Choosing operators to bound an observable: 6 electrons in 6 orbitals of formaldonitrone with its N–O bond stretched to 1.45 Å

Formaldonitrone (CH₃NO, SMILES C=[NH+][O-]), with its N–O bond stretched from 1.24 to 1.45 Å. Bond lengths in Å: C–N 1.29; N–H6 1.04. We keep 6 electrons in 6 delocalized RHF/def2-SVP orbitals, named by their main parts, and freeze the other 18. Filled in the mean field: 1 = σ(N–H6) + σ(N–O), 2 = σ(N–H6) − σ(N–O), 3 = π(C–N). Empty: 4 = π*(C–N), 5 = σ*(N–O) + σ*(N–H6), 6 = σ*(N–O) − σ*(N–H6).

Let a_p and b_p remove an up and a down electron from orbital p, and E_pq = a_p†a_q + b_p†b_q. Then H = Σ h_pq E_pq + ½ Σ (pq|rs) (E_pq E_rs − δ_qr E_ps) is defined by these rounded integrals, with h_pq = h_qp and (pq|rs) = (qp|rs) = (rs|pq). Any others are set to zero. That can drop small repulsion integrals. With that and the rounding, this H is only a model of the active space. Energies are in millihartree.
h11 = −3646, h22 = −3276, h33 = −2812, h44 = −2343, h55 = −2304, h66 = −2376, h12 = −20, h15 = −472, h16 = 134, h25 = 123, h26 = 453, h34 = 589, h56 = 30
(11|11) = 697, (11|22) = 602, (11|33) = 461, (11|44) = 435, (11|55) = 571, (11|66) = 564, (22|22) = 597, (22|33) = 449, (22|44) = 421, (22|55) = 533, (22|66) = 556, (33|33) = 516, (33|44) = 493, (33|55) = 381, (33|66) = 428, (44|44) = 509, (44|55) = 375, (44|66) = 402, (55|55) = 600, (55|66) = 502, (66|66) = 571
(12|12) = 146, (13|13) = 38, (14|14) = 35, (15|15) = 122, (16|16) = 57, (23|23) = 15, (24|24) = 10, (25|25) = 88, (26|26) = 130, (34|34) = 147, (35|35) = 16, (36|36) = 11, (45|45) = 20, (46|46) = 10, (56|56) = 125
(11|12) = 13, (11|15) = 126, (11|16) = −36, (11|25) = −23, (11|26) = −75, (11|34) = −159, (11|56) = −19, (22|12) = −6, (22|15) = 65, (22|16) = −23, (22|25) = −15, (22|26) = −80, (22|34) = −128, (22|56) = 12, (33|12) = 7, (33|15) = 93, (33|16) = −24, (33|25) = −32, (33|26) = −109, (33|34) = −60, (33|56) = −5, (44|12) = −3, (44|15) = 82, (44|16) = −27, (44|25) = −18, (44|26) = −94, (44|34) = −15, (44|56) = 7, (55|12) = −62, (55|15) = 33, (55|16) = −46, (55|25) = 52, (55|26) = −10, (55|34) = −117, (55|56) = 71, (66|12) = 43, (66|15) = 53, (66|16) = −8, (66|25) = −34, (66|26) = −61, (66|34) = −123, (66|56) = −35
(12|15) = 4, (12|16) = 14, (12|25) = −52, (12|26) = 8, (12|56) = −112, (13|14) = −36, (13|35) = 21, (13|36) = −5, (13|45) = −24, (13|46) = 5, (14|35) = −21, (14|36) = 5, (14|45) = 23, (14|46) = −6, (15|16) = −18, (15|25) = −43, (15|26) = −93, (15|34) = −59, (15|56) = −27, (16|25) = −49, (16|26) = 30, (16|34) = 17, (16|56) = −37, (23|24) = −11, (23|35) = −3, (23|36) = −10, (23|45) = 4, (23|46) = 9, (24|35) = 3, (24|36) = 8, (24|45) = −2, (24|46) = −7, (25|26) = 25, (25|34) = 12, (25|56) = 78, (26|34) = 48, (26|56) = −8, (34|56) = 5, (35|36) = −2, (35|45) = −16, (35|46) = 2, (36|45) = 2, (36|46) = −10

E₀ is the lowest energy of this finite-basis H for 6 electrons with total spin 0. ⟨H⟩ is linear in the moments γ_pq = ⟨E_pq⟩ and Γ(pq|rs) = ⟨E_pq E_rs⟩ − δ_qr γ_ps, the spin-free one- and two-electron reduced density matrices (RDMs). As H is real, we can take the state to be real, with γ_pq = γ_qp and Γ(pq|rs) = Γ(rs|pq) = Γ(qp|sr). Minimizing ⟨H⟩ over all values of the moments that meet a chosen set of necessary conditions is a semidefinite program, and gives a lower bound (the variational 2-RDM method, or bootstrap).

Our operators are the excitations E_pq, the triplet excitations M_pq = √6 b_p†a_q, the singlet pairs S_pq = b_q a_p + b_p a_q, the triplet pairs T_pq = √6 a_q a_p, the hole pairs S† and T†, and c_p = √2 a_p and c†. The square roots only clear fractions. Averaging a state over all directions of its spin leaves γ and Γ unchanged, so we always do so, for trial states too. Then γ and Γ determine the averages of our operators' products. Normal ordering gives
⟨E_pq†E_rs⟩ = δ_pr γ_qs + Γ(qp|rs)
⟨M_pq†M_rs⟩ = 3δ_pr γ_qs − Γ(qp|rs) − 2Γ(qs|rp)
⟨S_pq†S_rs⟩ = Γ(pr|qs) + Γ(ps|qr)
⟨T_pq†T_rs⟩ = Γ(pr|qs) − Γ(ps|qr)
For holes, add 2δ_pq w_rs + 2δ_rs w_pq − δ_ps w_rq − δ_rq w_ps to each Γ(pq|rs), where w = δ − γ.

The N-representability conditions that we impose are:
- Sum rules, two for the number of electrons and one for the total spin: Σ γ_pp = 6, Σ_r Γ(pq|rr) = 5γ_pq and Σ_r Γ(pr|rq) = −γ_pq.
- Box bounds: 0 ≤ γ_pp ≤ 2, 0 ≤ Γ(pp|qq) ≤ 4, and any other γ is within ±1 and Γ within ±2.
- ⟨A†A⟩ ≥ 0 for each single operator A above.
- The square O†O has ⟨O†O⟩ ≥ 0 for every real combination O of the operators in a chosen basis, so that their moment matrix ⟨A†B⟩ is positive semidefinite. It has a block for each type of operator, and the constant 1 counts as type E. Complete blocks give the P (S, T), Q (S†, T†) and G (E, M) conditions.

This H is small enough to diagonalize, so we do that first. To make a trial state, we take the main kets of the exact lowest state, and optimize and round their amplitudes. This trial state, which we don't normalize, gives an upper bound. In its kets, pq creates the singlet pair a_p†b_q† + a_q†b_p†, and pp creates a_p†b_p†.
ψ = 500|11 22 33⟩ − 93|11 22 44⟩ − 36|11 33 66⟩ − 28|22 33 55⟩ − 27|11 33 55⟩ − 17|12 33 56⟩ − 13|22 33 66⟩ − 12|12 33 55⟩ − 12|13 22 45⟩ + 8|11 44 66⟩ + 8|12 33 66⟩ − 8|22 33 44⟩ + 7|11 23 46⟩ − 7|11 33 56⟩ + 6|11 22 34⟩ − 6|11 26 34⟩ + 6|15 26 33⟩ + 6|22 44 55⟩ + 5|11 25 33⟩ + 5|11 44 55⟩ − 5|15 22 33⟩ + 5|33 55 66⟩ + 4|13 22 46⟩ + 4|15 22 34⟩ + 4|22 33 56⟩ + 3|11 23 45⟩ + 3|12 44 56⟩ + 2|12 44 55⟩ + 2|13 45 66⟩ − 2|15 26 44⟩
Its energy is U ≈ −12084.914, and its correlation energy, counted from its first ket, is 77. The orbitals hold 1.98, 1.97, 1.93, 0.07, 0.03 and 0.02 electrons. By the gap we mean U minus the lower bound, and by a gain or loss a rise or fall of the lower bound. We also solve with complete blocks beforehand, and use that bound and E₀ to judge our progress and decide when to stop.

We want to bound X = 0.5Γ(33|33) in the lowest state with this number and spin. It is the probability that orbital 3 holds two electrons, and is 0.961 in ψ. That lowest state has ⟨H⟩ ≤ U, so we add that to the conditions, and find the least and the greatest X that they allow. We start from 36 operators, add 20 by a greedy search for the energy's bound, and drop 3 that add little to it. That gives this basis:
Complete blocks: S
Block E: E15, E16, E21, E22, E25, E26, E33, E34, E43, E51, E62
Block M: M13, M14
Block S†: S11†, S12†, S15†, S22†, S33†, S34†, S55†
Block T: all but T12, T13 and T23

We first find the interval that complete blocks allow, so that we can stop if ours gets nearly as narrow. At each step we look for single operators or groups of up to three that would rule out the solution at either end, and shortlist them by cheap estimates that use ψ. We try each candidate by solving for both ends again, and keep the one that narrows the interval most per operator. Those that we show or work through are picked afterwards: the winner, the best for each end and for the energy, and a sample that favours the better ones. We give each with the lowest eigenvalue that its block would have at each end's solution, and with what it would gain for the energy's own lower bound. The ends are rounded outwards, and their rises and falls follow from the rounded ends. Choices are made before rounding, and ties or very near ties are broken arbitrarily. Gains, losses and computed bounds follow from the rounded gaps, so a very small gain or loss shows as zero. Moments, matrix entries, weights and other diagnostics are each rounded from unrounded values, so they can disagree in the last digits, or show as zero when small. Numbers are computed in floating point unless they are called proved. Proved bounds are also rounded outwards, and the proof rounds U up. By the minimizer we mean the optimal moments, taken near their analytic centre if they aren't unique.

Step 1. Now 0.658 ≤ X ≤ 1.000, and the gap is 57.6. We try 24 candidates, and show 9.
The solution with the least X has Γ(11|26) = 0.39 (0.00 in ψ; coefficient −150 in ⟨H⟩, counting every term with this moment). For A = E26, B = E11, C = E22 and D = E62,
⟨A†A⟩ = γ66 + Γ(26|62) = 0.10
⟨A†B⟩ = Γ(11|26) = 0.39, ⟨B†B⟩ = γ11 + Γ(11|11) = 3.88
⟨A†C⟩ = γ26 + Γ(22|26) = 0.10, ⟨B†C⟩ = Γ(11|22) = 3.76, ⟨C†C⟩ = γ22 + Γ(22|22) = 3.81
⟨A†D⟩ = Γ(26|26) = −0.28, ⟨B†D⟩ = Γ(11|26) = 0.39, ⟨C†D⟩ = Γ(22|26) = −0.02, ⟨D†D⟩ = γ22 + Γ(26|62) = 1.88
So O = A − 0.7B + 0.7C + 0.3D has ⟨O†O⟩ = −0.39, against 0.14 in ψ.
add | eigenvalue at the least X | at the greatest | rise of the least X | fall of the greatest | gain for the energy
E11 | −0.33 | −0.16 | 0.015 | 0.000 | 4.5
E12 | −0.30 | −0.28 | 0.012 | 0.000 | 3.0
E55 | −0.12 | −0.020 | 0.016 | 0.000 | 2.5
E65 | −0.17 | −0.039 | 0.035 | 0.000 | 6.2
M11, M26, M33 | −0.62 | −0.59 | 0.005 | 0.000 | 0.8
M23, M24 | −0.34 | −0.055 | 0.013 | 0.000 | 1.7
M26, M33 | −0.41 | −0.44 | 0.004 | 0.000 | 0.3
M36 | −0.10 | −0.13 | 0.000 | 0.000 | 0.2
S26† | −0.28 | −0.13 | 0.027 | 0.000 | 3.8
We keep E65, which moves an electron from σ*(N–O) + σ*(N–H6) to σ*(N–O) − σ*(N–H6).

Step 2. Now 0.693 ≤ X ≤ 1.000, and the gap is 51.4. We try 26 candidates, and show 10.
The solution with the least X has Γ(12|61) = −0.44 (0.00 in ψ; coefficient 28 in ⟨H⟩). For A = M11, B = M26 and C = M16,
⟨A†A⟩ = 3γ11 − 3Γ(11|11) = 0
⟨A†B⟩ = −Γ(11|26) − 2Γ(12|61) = 0.64, ⟨B†B⟩ = 3γ66 − 2Γ(22|66) − Γ(26|62) = 0.18
⟨A†C⟩ = 3γ16 − 3Γ(11|16) = −0.34, ⟨B†C⟩ = −2Γ(12|66) − Γ(16|62) = 0.00, ⟨C†C⟩ = 3γ66 − 2Γ(11|66) − Γ(16|61) = 0.14
So O = A − 0.8B + 0.4C has ⟨O†O⟩ = −1.2, against 0.06 in ψ.
add | at the least | at the greatest | rise | fall | energy
1 | −0.029 | −0.024 | 0.003 | 0.000 | 1.8
E12 | −0.39 | −0.25 | 0.021 | 0.000 | 3.1
M11, M16, M26 | −0.64 | −0.38 | 0.013 | 0.000 | 1.8
M11, M26, M33 | −0.76 | −0.58 | 0.008 | 0.000 | 1.3
M23, M24 | −0.29 | −0.047 | 0.015 | 0.000 | 0.2
M41 | −0.036 | −0.014 | 0.003 | 0.000 | 0.7
S25† | −0.066 | −0.057 | 0.003 | 0.000 | 0.6
S44† | −0.40 | −0.010 | 0.035 | 0.000 | 3.6
S66† | −0.083 | −0.055 | 0.016 | 0.000 | 4.9
T13 | −0.027 | −0.016 | 0.001 | 0.000 | 0.1
We keep S44†, which puts a singlet pair into π*(C–N).

Step 3. Now 0.728 ≤ X ≤ 1.000, and the gap is 47.8. We try 26 candidates, and show 6.
The solution with the greatest X has Γ(12|61) = −0.28 (0.00 in ψ; coefficient 28 in ⟨H⟩), γ22 = 1.94, γ26 = 0.06, γ66 = 0.04, Γ(12|21) = −1.93 and Γ(16|61) = −0.03. For O = E12 + E16,
⟨O†O⟩ = [γ22 + Γ(12|21)] + [γ66 + Γ(16|61)] + 2[γ26 + Γ(12|61)] = 0.01 + 0.01 − 0.44 = −0.42, against 0.031 in ψ.
add | at the least | at the greatest | rise | fall | energy
E12 | −0.26 | −0.25 | 0.023 | 0.000 | 3.5
M35 | −0.10 | −0.012 | 0.004 | 0.000 | 0.0
S16† | −0.38 | −0.22 | 0.019 | 0.000 | 4.7
S23†, S36† | −0.079 | −0.23 | 0.001 | 0.000 | 0.4
S56† | −0.050 | −0.032 | 0.009 | 0.000 | 1.7
S66† | −0.095 | −0.055 | 0.018 | 0.000 | 4.8
We keep E12, which moves an electron from σ(N–H6) − σ(N–O) to σ(N–H6) + σ(N–O).

Step 4. Now 0.751 ≤ X ≤ 1.000, and the gap is 44.3. We try 27 candidates, and show 11.
The solution with the least X has Γ(11|16) = 0.14 (0.00 in ψ; coefficient −72 in ⟨H⟩), γ11 = 1.97, γ16 = 0.01, γ66 = 0.07, Γ(11|11) = 1.97, Γ(11|66) = 0.08 and Γ(16|61) = −0.04. For O = M11 + 0.9 M16,
⟨O†O⟩ = [3γ11 − 3Γ(11|11)] + 0.81[3γ66 − 2Γ(11|66) − Γ(16|61)] + 1.8[3γ16 − 3Γ(11|16)] = 0.00 + 0.07 − 0.70 = −0.63, against 0.051 in ψ.
add | at the least | at the greatest | rise | fall | energy
E11 | −0.26 | −0.15 | 0.017 | 0.000 | 2.4
E13, E14 | −0.22 | −0.034 | 0.006 | 0.000 | 0.1
E44 | −0.15 | −0.0014 | 0.020 | 0.000 | 1.4
E52 | −0.037 | −0.019 | 0.012 | 0.000 | 4.5
E56 | −0.059 | −0.014 | 0.017 | 0.000 | 1.8
E66 | −0.021 | −0.018 | 0.004 | 0.000 | 1.1
M11, M12, M16 | −0.44 | −0.28 | 0.008 | 0.000 | 1.9
M11, M16 | −0.34 | −0.16 | 0.003 | 0.000 | 0.4
M23 | −0.14 | −0.0016 | 0.000 | 0.000 | 0.0
M31 | −0.016 | −0.012 | 0.002 | 0.000 | 0.2
M41 | −0.0048 | −0.0075 | 0.000 | 0.000 | 0.2
We keep E44, which counts the electrons in π*(C–N).

Step 5. Now 0.771 ≤ X ≤ 1.000, and the gap is 42.9. We try 25 candidates, and show 8.
The solution with the least X has Γ(11|16) = 0.14 (0.00 in ψ; coefficient −72 in ⟨H⟩), γ11 = 1.97, γ16 = 0.00, γ66 = 0.07, Γ(11|11) = 1.97, Γ(11|66) = 0.08 and Γ(16|61) = −0.04. For O = S16† − 0.9 S11†,
⟨O†O⟩ = [2 − γ11 − γ66 + Γ(11|66) + Γ(16|61)] + 0.81[4 − 4γ11 + 2Γ(11|11)] − 1.8[2Γ(11|16) − 2γ16] = 0.00 + 0.05 − 0.50 = −0.45, against 0.025 in ψ.
add | at the least | at the greatest | rise | fall | energy
E52 | −0.050 | −0.019 | 0.015 | 0.000 | 5.1
E56 | −0.067 | −0.013 | 0.022 | 0.000 | 2.1
E61 | −0.040 | −0.022 | 0.011 | 0.000 | 3.8
M41 | −0.0056 | −0.0071 | 0.001 | 0.000 | 0.2
M63 | −0.022 | −0.0090 | 0.002 | 0.000 | 0.4
S16† | −0.28 | −0.16 | 0.010 | 0.000 | 2.6
S66† | −0.089 | −0.049 | 0.014 | 0.000 | 3.7
T23†, T36† | 0.094 | −0.10 | 0.000 | 0.000 | 0.0
We keep E56, which moves an electron from σ*(N–O) − σ*(N–H6) to σ*(N–O) + σ*(N–H6).

Step 6. Now 0.793 ≤ X ≤ 1.000, and the gap is 40.8. We try 24 candidates, and show 9.
The solution with the least X has Γ(11|12) = −0.026 (0.003 in ψ; coefficient 26 in ⟨H⟩) and Γ(16|25) = 0.18 (0.04 in ψ; coefficient −98 in ⟨H⟩). For A = S12†, B = S11† and C = S56†,
⟨A†A⟩ = 2 − γ11 − γ22 + Γ(11|22) + Γ(12|21) = 0.044
⟨A†B⟩ = −2γ12 + 2Γ(11|12) = −0.049, ⟨B†B⟩ = 4 − 4γ11 + 2Γ(11|11) = 0.08
⟨A†C⟩ = Γ(15|26) + Γ(16|25) = 0.32, ⟨B†C⟩ = 2Γ(15|16) = 0.14, ⟨C†C⟩ = 2 − γ55 − γ66 + Γ(55|66) + Γ(56|65) = 1.92
So O = A + 0.6B − 0.2C has ⟨O†O⟩ = −0.071, against 0.029 in ψ.
add | at the least | at the greatest | rise | fall | energy
E52 | −0.042 | −0.020 | 0.013 | 0.001 | 5.1
E55 | −0.032 | −0.0061 | 0.007 | 0.000 | 0.5
M23 | −0.26 | −0.0014 | 0.001 | 0.000 | 0.0
M63 | −0.020 | −0.0065 | 0.002 | 0.000 | 0.2
S26† | −0.17 | −0.13 | 0.012 | 0.000 | 2.3
S56† | −0.068 | −0.037 | 0.003 | 0.000 | 0.9
S66† | −0.095 | −0.044 | 0.013 | 0.000 | 3.6
T13 | −0.0056 | −0.010 | 0.001 | 0.000 | 0.0
T23†, T36† | 0.034 | −0.088 | 0.000 | 0.000 | 0.0
We keep E52, which moves an electron from σ(N–H6) − σ(N–O) to σ*(N–O) + σ*(N–H6).

Step 7. Now 0.806 ≤ X ≤ 0.999, and the gap is 35.7. We try 24 candidates, and show 6.
The solution with the least X has Γ(11|16) = 0.08 (0.00 in ψ; coefficient −72 in ⟨H⟩). For A = S16† and B = S11†,
⟨A†A⟩ = 2 − γ11 − γ66 + Γ(11|66) + Γ(16|61) = 0
⟨A†B⟩ = −2γ16 + 2Γ(11|16) = 0.18, ⟨B†B⟩ = 4 − 4γ11 + 2Γ(11|11) = 0.08
So O = A − 0.8B has ⟨O†O⟩ = −0.24, against 0.022 in ψ.
add | at the least | at the greatest | rise | fall | energy
1 | −0.028 | −0.033 | 0.005 | 0.000 | 3.0
E55 | −0.032 | −0.0041 | 0.008 | 0.000 | 0.5
E61 | −0.043 | −0.022 | 0.016 | 0.000 | 5.2
S16† | −0.19 | −0.15 | 0.006 | 0.000 | 1.9
S25† | −0.033 | −0.047 | 0.003 | 0.000 | 0.4
S56† | −0.056 | −0.031 | 0.003 | 0.000 | 0.7
We keep E61, which moves an electron from σ(N–H6) + σ(N–O) to σ*(N–O) − σ*(N–H6).

Step 8. Now 0.822 ≤ X ≤ 0.999, and the gap is 30.5. We try 23 candidates, and show 7.
The solution with the least X has Γ(12|66) = −0.031 (−0.006 in ψ; coefficient 86 in ⟨H⟩) and γ22 = 1.960 (1.973 in ψ). For A = E12, B = E56, C = E21 and D = E66,
⟨A†A⟩ = γ22 + Γ(12|21) = 0.0147
⟨A†B⟩ = Γ(12|65) = 0.0238, ⟨B†B⟩ = γ66 + Γ(56|65) = 0.039
⟨A†C⟩ = Γ(12|12) = 0.0098, ⟨B†C⟩ = Γ(12|56) = 0.015, ⟨C†C⟩ = γ11 + Γ(12|21) = 0.015
⟨A†D⟩ = Γ(12|66) = −0.031, ⟨B†D⟩ = Γ(56|66) = −0.008, ⟨C†D⟩ = Γ(12|66) = −0.031, ⟨D†D⟩ = γ66 + Γ(66|66) = 0.105
So O = A − 0.6B + 0.5C + 0.4D has ⟨O†O⟩ = −0.012, against 0.019 in ψ.
add | at the least | at the greatest | rise | fall | energy
E11 | −0.14 | −0.18 | 0.005 | 0.001 | 3.0
E66 | −0.024 | −0.011 | 0.005 | 0.001 | 1.1
M23, M36 | −0.44 | −0.24 | 0.005 | 0.001 | 1.6
M31 | −0.032 | −0.018 | 0.003 | 0.001 | 0.3
M53 | −0.011 | −0.0058 | 0.001 | 0.001 | 0.6
S26† | −0.27 | −0.21 | 0.008 | 0.001 | 4.1
S66† | −0.079 | −0.035 | 0.009 | 0.001 | 2.3
We keep S26†, which puts a singlet pair into σ(N–H6) − σ(N–O) and σ*(N–O) − σ*(N–H6).

Step 9. Now 0.830 ≤ X ≤ 0.998, and the gap is 26.42. We try 24 candidates, and show 6.
The solution with the least X has Γ(22|22) = 1.933 (1.962 in ψ) and Γ(26|26) = −0.22 (−0.14 in ψ; coefficient 130 in ⟨H⟩). For A = S22†, B = S55† and C = S66†,
⟨A†A⟩ = 4 − 4γ22 + 2Γ(22|22) = 0.021
⟨A†B⟩ = 2Γ(25|25) = −0.27, ⟨B†B⟩ = 4 − 4γ55 + 2Γ(55|55) = 3.81
⟨A†C⟩ = 2Γ(26|26) = −0.44, ⟨B†C⟩ = 2Γ(56|56) = 0.04, ⟨C†C⟩ = 4 − 4γ66 + 2Γ(66|66) = 3.86
So O = A + 0.1B + 0.1C has ⟨O†O⟩ = −0.044, against 0.014 in ψ.
add | at the least | at the greatest | rise | fall | energy
E55 | −0.029 | −0.0060 | 0.009 | 0.000 | 0.58
M21, M34, M43 | −0.25 | −0.013 | 0.001 | 0.001 | 0.00
M35 | −0.0051 | −0.0057 | 0.001 | 0.000 | 0.01
M41 | −0.014 | −0.0045 | 0.002 | 0.000 | 0.32
S66† | −0.072 | −0.029 | 0.009 | 0.001 | 1.86
T15†, T25†, T26† | −0.070 | −0.0024 | 0.006 | 0.000 | 0.29
We keep S66†, which puts a singlet pair into σ*(N–O) − σ*(N–H6).

Step 10. Now 0.839 ≤ X ≤ 0.997, and the gap is 24.56. We try 24 candidates, and show 10.
The solution with the least X has Γ(16|25) = 0.12 (0.04 in ψ; coefficient −98 in ⟨H⟩) and Γ(15|26) = 0.17 (0.12 in ψ; coefficient −186 in ⟨H⟩). For A = S12†, B = S11† and C = S56†,
⟨A†A⟩ = 2 − γ11 − γ22 + Γ(11|22) + Γ(12|21) = 0.028
⟨A†B⟩ = −2γ12 + 2Γ(11|12) = −0.020, ⟨B†B⟩ = 4 − 4γ11 + 2Γ(11|11) = 0.08
⟨A†C⟩ = Γ(15|26) + Γ(16|25) = 0.283, ⟨B†C⟩ = 2Γ(15|16) = 0.09, ⟨C†C⟩ = 2 − γ55 − γ66 + Γ(55|66) + Γ(56|65) = 1.94
So O = A + 0.3B − 0.2C has ⟨O†O⟩ = −0.023, against 0.029 in ψ.
add | at the least | at the greatest | rise | fall | energy
1 | −0.0060 | −0.012 | 0.002 | 0.000 | 1.30
E55 | −0.025 | −0.0067 | 0.006 | 0.000 | 0.62
E66 | −0.021 | −0.0079 | 0.004 | 0.000 | 0.59
M23 | −0.10 | −0.00013 | 0.000 | 0.000 | 0.01
M34, M51 | 0 | −0.0067 | 0.000 | 0.000 | 0.00
M35 | −0.0033 | −0.0046 | 0.000 | 0.000 | 0.01
M36 | −0.052 | −0.33 | 0.000 | 0.000 | 0.66
M63 | −0.0061 | −0.0022 | 0.001 | 0.000 | 0.11
S25† | −0.030 | −0.035 | 0.003 | 0.000 | 0.12
S56† | −0.042 | −0.027 | 0.004 | 0.000 | 1.09
We keep E55, which counts the electrons in σ*(N–O) + σ*(N–H6).

Step 11. Now 0.845 ≤ X ≤ 0.997, and the gap is 23.94. We try 24 candidates, and show 6.
The solution with the least X has Γ(33|33) = 1.69 (1.92 in ψ) and Γ(34|34) = −0.58 (−0.36 in ψ; coefficient 147 in ⟨H⟩). For A = S16†, B = S33† and C = S44†,
⟨A†A⟩ = 2 − γ11 − γ66 + Γ(11|66) + Γ(16|61) = 0.00
⟨A†B⟩ = 2Γ(13|63) = 0.10, ⟨B†B⟩ = 4 − 4γ33 + 2Γ(33|33) = 0.38
⟨A†C⟩ = 2Γ(14|64) = −0.03, ⟨B†C⟩ = 2Γ(34|34) = −1.15, ⟨C†C⟩ = 4 − 4γ44 + 2Γ(44|44) = 3.54
So O = A − 0.9B − 0.3C has ⟨O†O⟩ = −0.16, against 0.080 in ψ.
add | at the least | at the greatest | rise | fall | energy
1 | −0.010 | −0.010 | 0.004 | 0.000 | 1.38
E13, E14, E36 | −0.056 | −0.12 | 0.002 | 0.000 | 0.85
E66 | −0.037 | −0.0084 | 0.006 | 0.000 | 0.74
M36 | −0.11 | −0.33 | 0.001 | 0.000 | 0.66
S16† | −0.094 | −0.24 | 0.003 | 0.000 | 1.01
S56† | −0.041 | −0.026 | 0.004 | 0.000 | 1.14
We keep E66, which counts the electrons in σ*(N–O) − σ*(N–H6).

Step 12. Now 0.8511 ≤ X ≤ 0.9965, and the gap is 23.20. We try 22 candidates, and show 7.
The solution with the least X has Γ(16|25) = 0.13 (0.04 in ψ; coefficient −98 in ⟨H⟩) and Γ(15|26) = 0.150 (0.115 in ψ; coefficient −186 in ⟨H⟩). For A = S12†, B = S11† and C = S56†,
⟨A†A⟩ = 2 − γ11 − γ22 + Γ(11|22) + Γ(12|21) = 0.030
⟨A†B⟩ = −2γ12 + 2Γ(11|12) = −0.012, ⟨B†B⟩ = 4 − 4γ11 + 2Γ(11|11) = 0.06
⟨A†C⟩ = Γ(15|26) + Γ(16|25) = 0.283, ⟨B†C⟩ = 2Γ(15|16) = 0.08, ⟨C†C⟩ = 2 − γ55 − γ66 + Γ(55|66) + Γ(56|65) = 1.95
So O = A + 0.3B − 0.2C has ⟨O†O⟩ = −0.017, against 0.029 in ψ.
add | at the least | at the greatest | rise | fall | energy
E11 | −0.031 | −0.038 | 0.0028 | 0.0003 | 1.44
E13, E14 | −0.030 | −0.024 | 0.0008 | 0.0002 | 0.13
E13, E36 | −0.071 | −0.11 | 0.0001 | 0.0002 | 0.49
M31 | −0.035 | −0.014 | 0.0034 | 0.0001 | 0.31
M63 | −0.0046 | −0.0018 | 0.0004 | 0.0001 | 0.10
S56† | −0.034 | −0.025 | 0.0039 | 0.0004 | 1.12
T15†, T26† | −0.022 | −0.00034 | 0.0036 | 0.0000 | 0.14
We keep S56†, which puts a singlet pair into σ*(N–O) + σ*(N–H6) and σ*(N–O) − σ*(N–H6).

Step 13. Now 0.8550 ≤ X ≤ 0.9961, and the gap is 22.08. We try 23 candidates, and show 7.
The solution with the least X has Γ(33|33) = 1.71 (1.92 in ψ) and Γ(13|63) = 0.08 (0.00 in ψ; coefficient −10 in ⟨H⟩). For A = S16†, B = S33† and C = S44†,
⟨A†A⟩ = 2 − γ11 − γ66 + Γ(11|66) + Γ(16|61) = 0
⟨A†B⟩ = 2Γ(13|63) = 0.16, ⟨B†B⟩ = 4 − 4γ33 + 2Γ(33|33) = 0.38
⟨A†C⟩ = 2Γ(14|64) = −0.05, ⟨B†C⟩ = 2Γ(34|34) = −1.16, ⟨C†C⟩ = 4 − 4γ44 + 2Γ(44|44) = 3.55
So O = A − 0.9B − 0.3C has ⟨O†O⟩ = −0.26, against 0.080 in ψ.
add | at the least | at the greatest | rise | fall | energy
E11 | −0.016 | −0.032 | 0.0012 | 0.0002 | 0.82
E13, E36 | −0.048 | −0.093 | 0.0001 | 0.0002 | 0.46
M11, M16, M34 | −0.016 | −0.087 | 0.0005 | 0.0005 | 0.33
M31 | −0.030 | −0.012 | 0.0030 | 0.0001 | 0.35
M63 | −0.0037 | −0.0015 | 0.0004 | 0.0001 | 0.09
S16† | −0.13 | −0.20 | 0.0009 | 0.0003 | 0.75
T15†, T26† | −0.020 | −0.00062 | 0.0034 | 0.0000 | 0.33
We keep M31, which moves an electron from σ(N–H6) + σ(N–O) to π(C–N) and flips its spin.

Step 14. Now 0.8580 ≤ X ≤ 0.9960, and the gap is 21.73. We try 24 candidates, and show 10.
The solution with the least X has γ66 = 0.046 (0.022 in ψ) and γ55 = 0.046 (0.025 in ψ). For A = T16† and B = T25†,
⟨A†A⟩ = 6 − 3γ11 − 3γ66 + Γ(11|66) − Γ(16|61) = 0.023
⟨A†B⟩ = Γ(12|65) − Γ(15|62) = 0.054, ⟨B†B⟩ = 6 − 3γ22 − 3γ55 + Γ(22|55) − Γ(25|52) = 0.038
So O = A − 0.9B has ⟨O†O⟩ = −0.043, against 0.012 in ψ.
add | at the least | at the greatest | rise | fall | energy
1 | −0.0030 | −0.0049 | 0.0011 | 0.0001 | 0.80
E11 | −0.016 | −0.021 | 0.0011 | 0.0001 | 0.80
E13, E14, E36 | −0.064 | −0.10 | 0.0005 | 0.0004 | 0.57
E13, E36 | −0.062 | −0.089 | 0.0002 | 0.0002 | 0.46
E13, E36, E54 | −0.092 | −0.091 | 0.0034 | 0.0002 | 0.83
M36 | −0.23 | −0.26 | 0.0004 | 0.0002 | 0.52
S16† | −0.15 | −0.19 | 0.0010 | 0.0002 | 0.74
S25† | −0.063 | −0.0040 | 0.0005 | 0.0001 | 0.13
T12 | −0.00010 | −0.0013 | 0.0000 | 0.0000 | 0.03
T16†, T25† | −0.024 | 0.0087 | 0.0061 | 0.0000 | 0.40
We keep T16† and T25†.

Step 15. Now 0.8641 ≤ X ≤ 0.9960, and the gap is 21.33. We try 24 candidates, and show 9.
The solution with the least X has γ66 = 0.042 (0.022 in ψ). For A = T16†, B = T26† and C = T25†,
⟨A†A⟩ = 6 − 3γ11 − 3γ66 + Γ(11|66) − Γ(16|61) = 0.043
⟨A†B⟩ = −3γ12 + Γ(12|66) − Γ(16|62) = −0.028, ⟨B†B⟩ = 6 − 3γ22 − 3γ66 + Γ(22|66) − Γ(26|62) = 0.012
⟨A†C⟩ = Γ(12|65) − Γ(15|62) = 0.045, ⟨B†C⟩ = −3γ56 + Γ(22|56) − Γ(25|62) = −0.014, ⟨C†C⟩ = 6 − 3γ22 − 3γ55 + Γ(22|55) − Γ(25|52) = 0.048
So O = A + B − 0.6C has ⟨O†O⟩ = −0.021, against 0.023 in ψ.
add | at the least | at the greatest | rise | fall | energy
E13, E14 | −0.014 | −0.026 | 0.0003 | 0.0002 | 0.26
M23 | −0.091 | 0 | 0.0002 | 0.0000 | 0.02
M36 | −0.34 | −0.26 | 0.0007 | 0.0002 | 0.61
M46 | −0.073 | −0.0061 | 0.0006 | 0.0000 | 0.60
M53 | −0.012 | −0.0041 | 0.0014 | 0.0001 | 0.39
S16† | −0.22 | −0.19 | 0.0010 | 0.0002 | 0.88
S25† | −0.095 | −0.0040 | 0.0006 | 0.0001 | 0.06
T26† | −0.0095 | 0.0085 | 0.0001 | 0.0000 | 0.03
T34† | −0.000048 | −0.0045 | 0.0000 | 0.0000 | 0.00
We keep M53, which moves an electron from π(C–N) to σ*(N–O) + σ*(N–H6) and flips its spin.

Step 16. Now 0.8655 ≤ X ≤ 0.9959, and the gap is 20.94. We try 26 candidates, and show 7.
The solution with the least X has Γ(13|63) = 0.128 (0.00 in ψ; coefficient −10 in ⟨H⟩), Γ(33|33) = 1.73 (1.92 in ψ), γ11 = 1.97, γ33 = 1.77, γ66 = 0.04, Γ(11|66) = 0.05 and Γ(16|61) = −0.03. For O = S16† − 0.5 S33†,
⟨O†O⟩ = [2 − γ11 − γ66 + Γ(11|66) + Γ(16|61)] + 0.25[4 − 4γ33 + 2Γ(33|33)] − 2Γ(13|63) = 0.010 + 0.095 − 0.256 = −0.151, against 0.046 in ψ.
add | at the least | at the greatest | rise | fall | energy
E13, E36, E54 | −0.12 | −0.089 | 0.0025 | 0.0001 | 0.86
M11, M34 | −0.0024 | −0.057 | 0.0000 | 0.0003 | 0.18
M12, M21, M44 | −0.20 | 0 | 0.0004 | 0.0000 | 0.07
M23 | −0.11 | −0.000066 | 0.0002 | 0.0000 | 0.04
M24 | −0.038 | −0.000066 | 0.0000 | 0.0000 | 0.00
M41 | −0.0076 | −0.0044 | 0.0008 | 0.0000 | 0.19
S16† | −0.21 | −0.19 | 0.0009 | 0.0002 | 0.83
We keep S16†, which puts a singlet pair into σ(N–H6) + σ(N–O) and σ*(N–O) − σ*(N–H6).

Step 17. Now 0.8664 ≤ X ≤ 0.9957, and the gap is 20.11. We try 27 candidates, and show 12.
The solution with the least X has Γ(33|33) = 1.73 (1.92 in ψ) and Γ(34|34) = −0.57 (−0.36 in ψ; coefficient 147 in ⟨H⟩). For A = S25†, B = S33† and C = S44†,
⟨A†A⟩ = 2 − γ22 − γ55 + Γ(22|55) + Γ(25|52) = 0
⟨A†B⟩ = 2Γ(23|53) = 0.057, ⟨B†B⟩ = 4 − 4γ33 + 2Γ(33|33) = 0.37
⟨A†C⟩ = 2Γ(24|54) = −0.02, ⟨B†C⟩ = 2Γ(34|34) = −1.14, ⟨C†C⟩ = 4 − 4γ44 + 2Γ(44|44) = 3.57
So O = A − 0.9B − 0.3C has ⟨O†O⟩ = −0.085, against 0.082 in ψ.
add | at the least | at the greatest | rise | fall | energy
1 | −0.0019 | −0.0011 | 0.0007 | 0.0000 | 0.49
E11 | −0.0079 | −0.0044 | 0.0007 | 0.0000 | 0.49
M11, M34 | −0.0016 | −0.054 | 0.0000 | 0.0003 | 0.17
M11, M34, M43 | −0.0094 | −0.063 | 0.0001 | 0.0005 | 0.37
M35 | −0.0010 | −0.0036 | 0.0001 | 0.0000 | 0.04
M41 | −0.0061 | −0.0047 | 0.0007 | 0.0000 | 0.17
M46 | −0.00060 | −0.00055 | 0.0000 | 0.0000 | 0.02
M54 | −0.00032 | −0.0038 | 0.0001 | 0.0000 | 0.01
S25† | −0.048 | −0.10 | 0.0019 | 0.0001 | 0.21
T12† | −0.00083 | 0.0016 | 0.0003 | 0.0000 | 0.14
T15† | −0.0070 | −0.0022 | 0.0004 | 0.0000 | 0.16
T34† | 0 | −0.0044 | 0.0000 | 0.0000 | 0.00
We keep S25†, which puts a singlet pair into σ(N–H6) − σ(N–O) and σ*(N–O) + σ*(N–H6).

Step 18. Now 0.8683 ≤ X ≤ 0.9956, and the gap is 19.90. We try 28 candidates, and show 10.
The solution with the greatest X has Γ(13|31) = −1.98 (−1.90 in ψ; coefficient 38 in ⟨H⟩) and Γ(13|41) = 0.03 (−0.02 in ψ; coefficient −72 in ⟨H⟩). For A = S13†, B = S14† and C = S45†,
⟨A†A⟩ = 2 − γ11 − γ33 + Γ(11|33) + Γ(13|31) = 0.003
⟨A†B⟩ = −γ34 + Γ(11|34) + Γ(13|41) = 0.031, ⟨B†B⟩ = 2 − γ11 − γ44 + Γ(11|44) + Γ(14|41) = 0.01
⟨A†C⟩ = Γ(14|35) + Γ(15|34) = 0.17, ⟨B†C⟩ = −γ15 + Γ(14|45) + Γ(15|44) = 0.03, ⟨C†C⟩ = 2 − γ44 − γ55 + Γ(44|55) + Γ(45|54) = 1.97
So O = A − 0.7B − 0.1C has ⟨O†O⟩ = −0.046, against 0.014 in ψ.
add | at the least | at the greatest | rise | fall | energy
E11 | −0.0064 | −0.0053 | 0.0006 | 0.0001 | 0.51
E13, E23, E54 | −0.11 | −0.0018 | 0.0023 | 0.0000 | 0.24
E14, E24 | −0.10 | 0 | 0.0004 | 0.0000 | 0.08
M23 | −0.12 | −0.000009 | 0.0003 | 0.0000 | 0.02
M35 | −0.00025 | −0.0039 | 0.0001 | 0.0000 | 0.02
S13†, S14†, S45† | −0.034 | −0.033 | 0.0018 | 0.0006 | 1.35
M41 | −0.0071 | −0.0045 | 0.0007 | 0.0001 | 0.16
M63 | −0.0039 | −0.00056 | 0.0005 | 0.0000 | 0.08
S13†, S45† | −0.024 | −0.012 | 0.0013 | 0.0002 | 1.02
T26† | −0.016 | 0.0060 | 0.0006 | 0.0000 | 0.02
We keep S13†, S14† and S45†.

We have added 21 operators. We stop here to keep the program small. A greedy search for the energy's bound, in which we allow larger groups, would have added the constant, E11, E12, E44, E52, E55, E56, E61, E65, S13†, S14†, S16†, S25†, S26†, S35†, S44†, S45†, S56† and S66† instead. It takes two more steps, which we undo because they gain less per operator than this search's threshold for a last step, about 1.4% of the gap. For X the threshold was 0.4% of the interval's width, so the comparison isn't on equal terms.
basis | least X | greatest X | energy's gap
chosen for X | 0.870 | 0.995 | 18.55
chosen for the energy | 0.872 | 0.995 | 16.87
complete | 0.916 | 0.987 | 6.20

For a proof, we bound H + fX from below with our basis, where 1/|f| is about the multiplier of the energy condition at each end. The certificates, rounded to rational numbers and verified in exact arithmetic, prove that in every state with this number and spin:
⟨H⟩ + 320X ≥ −11806.5, so ⟨H⟩ ≤ −12084.9 gives X ≥ 0.870.
⟨H⟩ − 2300X ≥ −14373.4, so ⟨H⟩ ≤ −12084.9 gives X ≤ 0.995.
So we have proved 0.870 ≤ X ≤ 0.995 in the lowest state of this H with this number and spin. The exact state from our earlier diagonalization has X ≈ 0.961.